3 + 4 + 3 unequal charges on the sphere S³ with the Riesz repulsion 1/r²

10 classical particles lie on the unit sphere in ℝ⁴: 3 of kind A with charge q = 1, 4 of kind B with charge q = 4 and 3 of kind C with charge q = 10. A pair at chord distance r has the energy qq′ times 1/r². Enclose the lowest total energy E₀.

Bounds are rounded outwards (lower ones down, upper ones up). Unless stated otherwise, gaps come from the printed bounds.

With t = x·y = 1 − r²/2, two unit charges have f(t) = 1/(2 − 2t). The zonal polynomials of S³ are P₁ = t, P₂ = (4t² − 1)/3, P₃ = 2t³ − t, P₄ = (16t⁴ − 12t² + 1)/5, … By the addition theorem, Σ_ij z_i z_j P_k(t_ij) ≥ 0 for any weights z.

First take z = q. Then any h = Σ c_k P_k ≤ f with c₁, c₂, … ≥ 0 gives E₀ ≥ [2401c₀ − 367h(1)]/2, as Σq = 49 and Σq² = 367. That is the Delsarte–Yudin problem for M = 2401/367 ≈ 6.542 equal particles. If their low multipoles vanished, a particle's partners would have Σ t^j = M⟨t^j⟩ − 1, with the uniform average ⟨t^j⟩, that is −1, 0.6356, −1, … The best h of degree m touches f at the nodes t of their Gauss or Radau rule, with weights w, and proves 183.5 Σ w f. The table uses the unrounded t and w.
m | t (w) | f(t) | lower bound
1 | −0.180 (5.54) | 0.4236 | 430.7
2 | −1 (0.6), −0.080 (4.94) | 0.2500, 0.4629 | 447.1

A single h touches f at the same t for all pairs, whatever their charges. Instead give pairs of the kinds a and b their own h_ab = c_ab + Σ G_k[a, b] P_k ≤ f. If the matrices G_k are positive semidefinite, each multipole term T_k = ½ Σ_ij q_i q_j G_k[a_i, a_j] P_k(t_ij) is nonnegative, and E is a constant plus Σ_pairs qq′(f − h_ab) + Σ T_k. A certificate of degree 3, checked in interval arithmetic, is
h_AA = 0.6472 + 0.9686 P₁ + 0.907 P₂ + 0.6645 P₃
h_AB = 0.65712 + 0.7926 P₁ + 0.5864 P₂ + 0.2594 P₃
h_AC = 0.59929 + 0.6084 P₁ + 0.3124 P₂ + 0.0533 P₃
h_BB = 0.62006 + 0.6487 P₁ + 0.3793 P₂ + 0.1013 P₃
h_BC = 0.56669 + 0.4979 P₁ + 0.202 P₂ + 0.0208 P₃
h_CC = 0.52118 + 0.3822 P₁ + 0.1077 P₂ + 0.0043 P₃
The G_k pass an exact positivity test, with determinants 3.4×10⁻⁹, 1.5×10⁻⁸, 6.0×10⁻¹⁰. The constant is qq′c_ab for each pair, less ½q² Σ_k G_k[a, a] for each particle:
E₀ ≥ 3 × 0.6472 + 48 × 0.65712 + 90 × 0.59929 + 96 × 0.62006 + 480 × 0.56669 + 300 × 0.52118 − 1.5 × 2.5401 − 32 × 1.1293 − 150 × 0.4942 = 461.23267.

Semidefinite programs give the best certificates. The middle columns are the dual optimum's nearest shell with at least 0.05 partners, as t (partners), and are uncertified.
degree | A around A | A around B | A around C | B around B | B around C | C around C | lower bound | seconds
1 | 0.103 (2) | 0.04 (3) | −0.086 (3) | −0.028 (3) | −0.162 (4) | −0.315 (2) | 435.3 | 0.1
2 | 0.39 (1.01) | 0.291 (2.65) | 0.093 (2.43) | 0.176 (2.21) | −0.054 (3.71) | −0.349 (2) | 457.64 | 0.1
3 | 0.607 (0.91) | 0.41 (1.46) | 0.143 (2.75) | 0.189 (2.71) | −0.059 (3.43) | −0.31 (2) | 461.26 | 0.1
4 | 0.622 (0.9) | 0.392 (1.04) | 0.18 (2.96) | 0.184 (2.66) | −0.055 (3.59) | −0.305 (1.79) | 461.79 | 0.2
7 | 0.621 (0.73) | 0.409 (1.07) | 0.18 (2.95) | 0.188 (2.65) | −0.054 (3.56) | −0.314 (1.83) | 461.86 | 0.3
14 | 0.621 (0.73) | 0.409 (1.07) | 0.18 (2.95) | 0.188 (2.65) | −0.054 (3.56) | −0.314 (1.83) | 461.86 | 0.7

The best of 800 numerical descents has its nearest pairs in these ranges (up to four in a row).
pairs | t (partners) | energy of all such pairs
A around A | 0.7 (0.67), −0.16 (0.67), −0.73 (0.67) | 2.392
A around B | 0.48 to 0.46 (0.75), 0.33 (0.5), 0.26 (0.5), −0.24 (0.25) | 29.642
A around C | 0.26 to 0.25 (1), 0.14 to 0.11 (1.33), −0.85 to −0.9 (0.67) | 48.093
B around B | 0.31 (0.5), 0.19 to 0.13 (2), −0.92 (0.5) | 53.814
B around C | 0.06 (0.67), −0.0001 to −0.14 (2.67), −0.87 (0.67) | 213.773
C around C | −0.24 (0.67), −0.32 (1.33) | 116.095
So 461.86 ≤ E₀ ≤ 463.81. Relative to the upper bound, the gap is 3.6% with a single h of degree 2, and with matrices 6.1% at degree 1, 1.3% at 2, 0.55% at 3, 0.44% at 4, 0.42% at 7 and 0.42% at 14.

From unrounded values, the last gap comes from f − h on BC pairs (22%), T₃ (15%), f − h on AB pairs (13%), T₄ (13%) and other terms, each no larger (37% in all). In the degree-14 certificate, the top eigenvectors of G₁, G₂, …, times the charges, weight a C 6.15, 3.41, 0.73, −1.09, −1.6 times as much as an A, against the charge ratio 10.